Casimir bounds for a Heisenberg magnet on a graph of six sites and six bonds

Site i has spin sᵢ and spin vector Sᵢ (ħ = 1). Enclose the lowest eigenvalue E₀ of
  (a) H = 3S₁·S₂ + 2S₁·S₃ + 2S₂·S₄ + 3S₃·S₅ + 2S₄·S₅ + 3S₄·S₆, with spin 3/2 on sites 1 and 3; 1/2 on sites 2, 4, 5 and 6
  (b) H = 2S₁·S₂ + 2S₁·S₃ + 2S₂·S₄ + 2S₃·S₅ + 2S₄·S₅ + S₄·S₆, with all spins 1/2
  (c) H = S₁·S₂ + S₁·S₃ + 2S₂·S₄ + 2S₃·S₅ + S₄·S₅ + 2S₄·S₆, with all spins 1/2
  (d) H = S₁·S₂ + S₁·S₃ + S₂·S₄ + S₃·S₅ + S₄·S₅ + S₄·S₆, with all spins 1/2

Bounds are rounded outwards (lower ones down, upper ones up). Percentages come from the rounded numbers as printed.

(a) Giving each term its own lowest eigenvalue, E₀ ≥ −81/4. Larger blocks can do better, and the addition of angular momenta solves some of them.

If the spins of two groups of sites add up to p ≥ q, the scalar product of their spin vectors is at least −q(p + 1). Allowing stars (a site with some of its neighbours), write H as the sum of the left sides in
  S₁·S₂ ≥ −(1/2)·(5/2) = −5/4
  3S₃·S₅ ≥ −3·(1/2)·(5/2) = −15/4
  S₄·S₆ ≥ −(1/2)·(3/2) = −3/4
  2S₁·(S₂ + S₃) ≥ −2·(3/2)·3 = −9
  2S₄·(S₂ + S₅ + S₆) ≥ −2·(1/2)·(5/2) = −5/2
The shared terms add up: 1 + 2 = 3 for S₁·S₂, S₄·S₆. So E₀ ≥ −69/4 = −17.25.

For an upper bound, take the state with
  S₂ + S₃ (spin 2) and S₁ + S₅ (spin 2) coupled to spin 0, with scalar product −6
  the singlet S₄·S₆ = −3/4
In a group of sites at its largest spin p, Sᵢ acts as sᵢ/p times the group's spin, and an inner bond gives sᵢsⱼ. A bond between separate factors of the state gives ⟨Sᵢᶻ⟩⟨Sⱼᶻ⟩. This gives ⟨H⟩ = 3·(−9/8) + 2·(−27/8) + 3·(−9/8) + 3·(−3/4) = −63/4 = −15.75.

Hence −17.25 ≤ E₀ ≤ −15.75, a gap of 9.5% of the trial energy's depth below the spectrum's mean (at 0). Numerically (uncertified) E₀ ≈ −16.2033, so the lower bound has 70% of the slack.

(b) Term by term, E₀ ≥ −33/4.

Allowing stars, write H as the sum of the left sides in
  S₁·(S₂ + S₃) ≥ −(1/2)·2 = −1
  S₂·(S₁ + S₄) ≥ −1
  S₃·(S₁ + S₅) ≥ −1
  S₄·(S₂ + S₅ + S₆) ≥ −5/4
  S₅·(S₃ + S₄) ≥ −1
Here 1 + 1 = 2 for S₁·S₂, S₁·S₃, S₂·S₄, S₃·S₅, S₄·S₅. So E₀ ≥ −21/4 = −5.25.

For an upper bound, take 4a + b − c, where a = (1,2)(3,5)(4,6), b = (1,4)(2,3)(5,6), c = (1,5)(2,6)(3,4) are products of singlets (↑↓ − ↓↑)/√2. Between two of them, Sᵢ·Sⱼ is −3/4 or 3/4 times the overlap if their bonds link i to j in an odd or even number of steps, and otherwise 0. So
  ⟨a|H|a⟩ = (3/4)(−2 − 2 − 1) = −15/4
  ⟨a|b⟩ = −1/4, ⟨a|H|b⟩ = (−3/16)(−2 + 2 + 2 − 2 + 2 − 1) = −3/16
  ⟨a|c⟩ = 1/4, ⟨a|H|c⟩ = (3/16)(−2 + 2 + 2 − 2 + 2 − 1) = 3/16
  ⟨b|H|b⟩ = (3/4)(0) = 0
  ⟨b|c⟩ = −1/4, ⟨b|H|c⟩ = (−3/16)(−2 + 2 + 2 − 2 + 2 − 1) = −3/16
  ⟨c|H|c⟩ = (3/4)(0) = 0
and ⟨H⟩ = [16·(−15/4) + 8·(−3/16) − 8·(3/16) − 2·(−3/16)]/[16 + 8·(−1/4) − 8·(1/4) + 1 − 2·(−1/4) + 1] = −501/116 ≤ −4.3189.

Hence −5.25 ≤ E₀ ≤ −4.3189, a gap of 22% of the trial energy's depth below the spectrum's mean (at 0). Numerically E₀ ≈ −4.3361, so the lower bound has 98% of the slack.

(c) Term by term, E₀ ≥ −27/4.

Allowing stars, write H as the sum of the left sides in
  2S₃·S₅ ≥ −2·(1/2)·(3/2) = −3/2
  S₁·(S₂ + S₃) ≥ −1
  S₄·(S₂ + S₆) ≥ −1
  S₄·(S₂ + S₅ + S₆) ≥ −5/4
Here 1 + 1 = 2 for S₂·S₄, S₄·S₆. So E₀ ≥ −19/4 = −4.75.

For an upper bound, take 2a − b, where a = (1,2)(3,5)(4,6), b = (1,6)(2,4)(3,5). So
  ⟨a|H|a⟩ = (3/4)(−1 − 2 − 2) = −15/4
  ⟨a|b⟩ = −1/2, ⟨a|H|b⟩ = (−3/8)(−1 − 2 − 2 − 2) = 21/8
  ⟨b|H|b⟩ = (3/4)(−2 − 2) = −3
and ⟨H⟩ = [4·(−15/4) − 4·(21/8) − 3]/[4 − 4·(−1/2) + 1] = −57/14 ≤ −4.0714.

Hence −4.75 ≤ E₀ ≤ −4.0714, a gap of 17% of the trial energy's depth below the spectrum's mean (at 0). Numerically E₀ ≈ −4.1373, so the lower bound has 90% of the slack.

(d) Term by term, E₀ ≥ −9/2.

Allowing stars, write H as the sum of the left sides in
  S₃·S₅ ≥ −(1/2)·(3/2) = −3/4
  S₁·(S₂ + S₃) ≥ −1
  S₄·(S₂ + S₅ + S₆) ≥ −5/4
So E₀ ≥ −3.

For an upper bound, take 5a + b − c, where a = (1,2)(3,5)(4,6), b = (1,4)(2,3)(5,6), c = (1,5)(2,6)(3,4). So
  ⟨a|H|a⟩ = (3/4)(−1 − 1 − 1) = −9/4
  ⟨a|b⟩ = −1/4, ⟨a|H|b⟩ = (−3/16)(−1 + 1 + 1 − 1 + 1 − 1) = 0
  ⟨a|c⟩ = 1/4, ⟨a|H|c⟩ = (3/16)(−1 + 1 + 1 − 1 + 1 − 1) = 0
  ⟨b|H|b⟩ = (3/4)(0) = 0
  ⟨b|c⟩ = −1/4, ⟨b|H|c⟩ = (−3/16)(−1 + 1 + 1 − 1 + 1 − 1) = 0
  ⟨c|H|c⟩ = (3/4)(0) = 0
and ⟨H⟩ = [25·(−9/4)]/[25 + 10·(−1/4) − 10·(1/4) + 1 − 2·(−1/4) + 1] = −5/2 = −2.5.

Hence −3 ≤ E₀ ≤ −2.5, a gap of 20% of the trial energy's depth below the spectrum's mean (at 0). Numerically E₀ ≈ −2.5000, so the lower bound has all of the slack.